Delsarte–Yudin and Cohn–Woo three-point bounds for 21 particles on the sphere S¹³ with the Riesz repulsion 1/√r

N = 21 classical particles lie on the unit sphere in ℝ¹⁴, and r is the chord between two. The energy E sums 1/√r over all 210 pairs, and E₀ is its minimum.

Bounds are rounded outwards (lower ones down, upper ones up). The percentages that pairs and triples leave or close come from the printed bounds.

With t = x·y = 1 − r²/2, a pair has f(t) = 1/(2 − 2t)^(1/4). The zonal polynomials of S¹³ are P₁ = t, P₂ = (14t² − 1)/13, P₃ = (16t³ − 3t)/13, P₄ = (96t⁴ − 32t² + 1)/65, … By the addition theorem, each structure factor S_k = 1 + (2/21) Σ_pairs P_k(t) is a sum of squares. For h = Σ c_k P_k,
E = 220.5 c₀ − 10.5 h(1) + Σ_pairs (f − h) + 10.5 Σ_(k≥1) c_k S_k,
so E₀ ≥ 220.5 c₀ − 10.5 h(1) if h ≤ f and c₁, c₂, … ≥ 0.

Where should h touch f? The uniform moments are ⟨t^j⟩ = 0, 1/14, 0, … If S₁ to S_m vanished, a particle's 20 partners would have Σ t^j = 21⟨t^j⟩ − 1 = −1, 1/2, −1, … up to j = m. Rule m, the Gauss or Radau quadrature for these sums, puts w partners at each root t of a polynomial. As f's derivatives are nonnegative, its Hermite interpolant there is an h ≤ f. Each has c_k ≥ 0, and proves E₀ ≥ 10.5 Σ w f. The last column is the rule's own 1 + Σ w P_(m+1)(t), which no real configuration can make negative. All entries are calculated from the unrounded t and w.
m | polynomial | t (w) | f(t) | lower bound | S_(m+1)
1 | 20t + 1 | −1/20 (20) | 0.8307 | 174.447 | −0.48
2 | (t + 1)(38t + 1) | −1 (0.49), −1/38 (19.51) | 0.7071, 0.8355 | 174.7896 | 0.63
At m = 3, 12t² + 26t + 1 has a root outside (−1, 1). Rule 2 has S₄ = 1.8, S₅ = 0.47, S₆ = 1.4, S₇ = 0.53, S₈ = 1.5, and nothing negative up to k = 14, so by duality those degrees add nothing.

For an explicit h of degree 2, round the nodes to −1, 0, 0 (doubled where h is tangent). Calculated unrounded and shown to 5 decimals, f's divided differences are
order 0: 0.70711, 0.8409, 0.8409
order 1: 0.13379, 0.21022
order 2: 0.07643
h = 0.70711 + 0.13379(t + 1) + 0.07643(t + 1)t
= 0.8409 + 0.21022t + 0.07643t²
= 0.84636 + 0.21022 P₁ + 0.07097 P₂.
Here f − h = (t + 1)t² f⁽³⁾(ξ)/6 ≥ 0, h(1) = 1.12755 and E₀ ≥ 174.78.

Could real particles follow rule 2? Call its shells A, B. The polynomials ℓ_a = Σ ℓ_ak P_k that are 1 on shell a and 0 on the others are −0.027 − 1.027 P₁, 1.027 + 1.027 P₁. Sums of their products would be uniform averages, so a pair in shell c, at t, would carry 21 Σ ℓ_ak ℓ_bk P_k(t)/n_k − ℓ_a(1)δ_bc − ℓ_b(1)δ_ac triangles with the other sides a and b, where n_k = 1, 14 counts harmonics. The table uses the unrounded t and ℓ.
ab on c | Gram determinant | count
AA on A | −4 | 0.541
AB on A | −1.053 | −1.055
BB on A | −0.003 | 20.568
AA on B | −1.053 | −0.026
AB on B | −0.003 | 0.513
BB on B | 0.998 | 18.001
The count is negative for AB on A and AA on B. The count is positive, although a negative determinant forbids the triangle, for AA on A, BB on A and AB on B.

For three distinct particles x, y, z let u = x·y, v = x·z, p = y·z − uv and q = (1 − u²)(1 − v²). The zonal polynomials of the azimuths about x become Q₀ = 1, Q₁ = p, Q₂ = (13p² − q)/12, Q₃ = (5p³ − pq)/4, Q₄ = (85p⁴ − 30p²q + q²)/56, Q₅ = (323p⁵ − 170p³q + 15pq²)/168, … Averaged over triples, M_k[i, j] = 19⟨u^i v^j Q_k⟩ + ⟨u^(i+j) (1 − u²)^k⟩ is positive semidefinite, by the same addition theorem, and the Gram determinant requires q ≥ p². A semidefinite program adds this up to total degree D, and interval arithmetic verifies its bound.
D | moments | nearest shells t (w) with w > 0.06, uncertified | lower bound | seconds
4 | 10 | −1 (0.5), −0.04 (16.6), 0.03 (2.9) | 174.8049 | 0.08
6 | 22 | −0.91 (0.6), −0.05 (6.3), −0.01 (13.1) | 174.8248 | 0.1
8 | 40 | −1 (0.2), −0.95 (0.2), −0.25 (1.9), −0.01 (17.7) | 174.8491 | 0.7
10 | 66 | −1 (0.4), −0.19 (3), 0 (16.5) | 174.8495 | 0.6
12 | 101 | −1 (0.4), −0.19 (3), 0 (16.6) | no gain | 1.4
14 | 146 | −1 (0.4), −0.19 (3), 0 (16.6) | no gain | 2.1

The best of 1000 numerical descents has, numerically, the same distances around every particle. Its pairs lie at t = −1/2 (×21), 0 (×189), where f = 0.7598, 0.8409. Its verified energy gives 174.8495 ≤ E₀ ≤ 174.8860. Random positions average 178.852, so the correlation energy (the amount that the upper bound saves) is 3.966. Pairs alone leave 2.4% of the correlation energy. Triples close 15.9% of that at D = 4, 36.5% at D = 6, 61.7% at D = 8, 62.1% at D = 10, 62.1% at D = 12 and 62.1% at D = 14, leaving 0.92%.

At D = 8 the gain over pairs (uncertified) falls to 19% without M₁ and 11% without M₂. It stays above 95% without any one of q ≥ p², M₀, M₃ and M₄. At D = 12, S₁ to S₄ are 0, 0.029, 0.69, 1.7 in the relaxed optimum (where 0 means under 10⁻⁴) and 0, 0, 0.92, 1.2 in the trial. On the trial, the certificate's slack comes from penalized triangles (34%), pairs off the contacts (33%), M₂ (28%) and smaller terms (5%). No pair's slack can exceed the gap, so interval bounds on it show that a ground state has every r ≥ 0.39.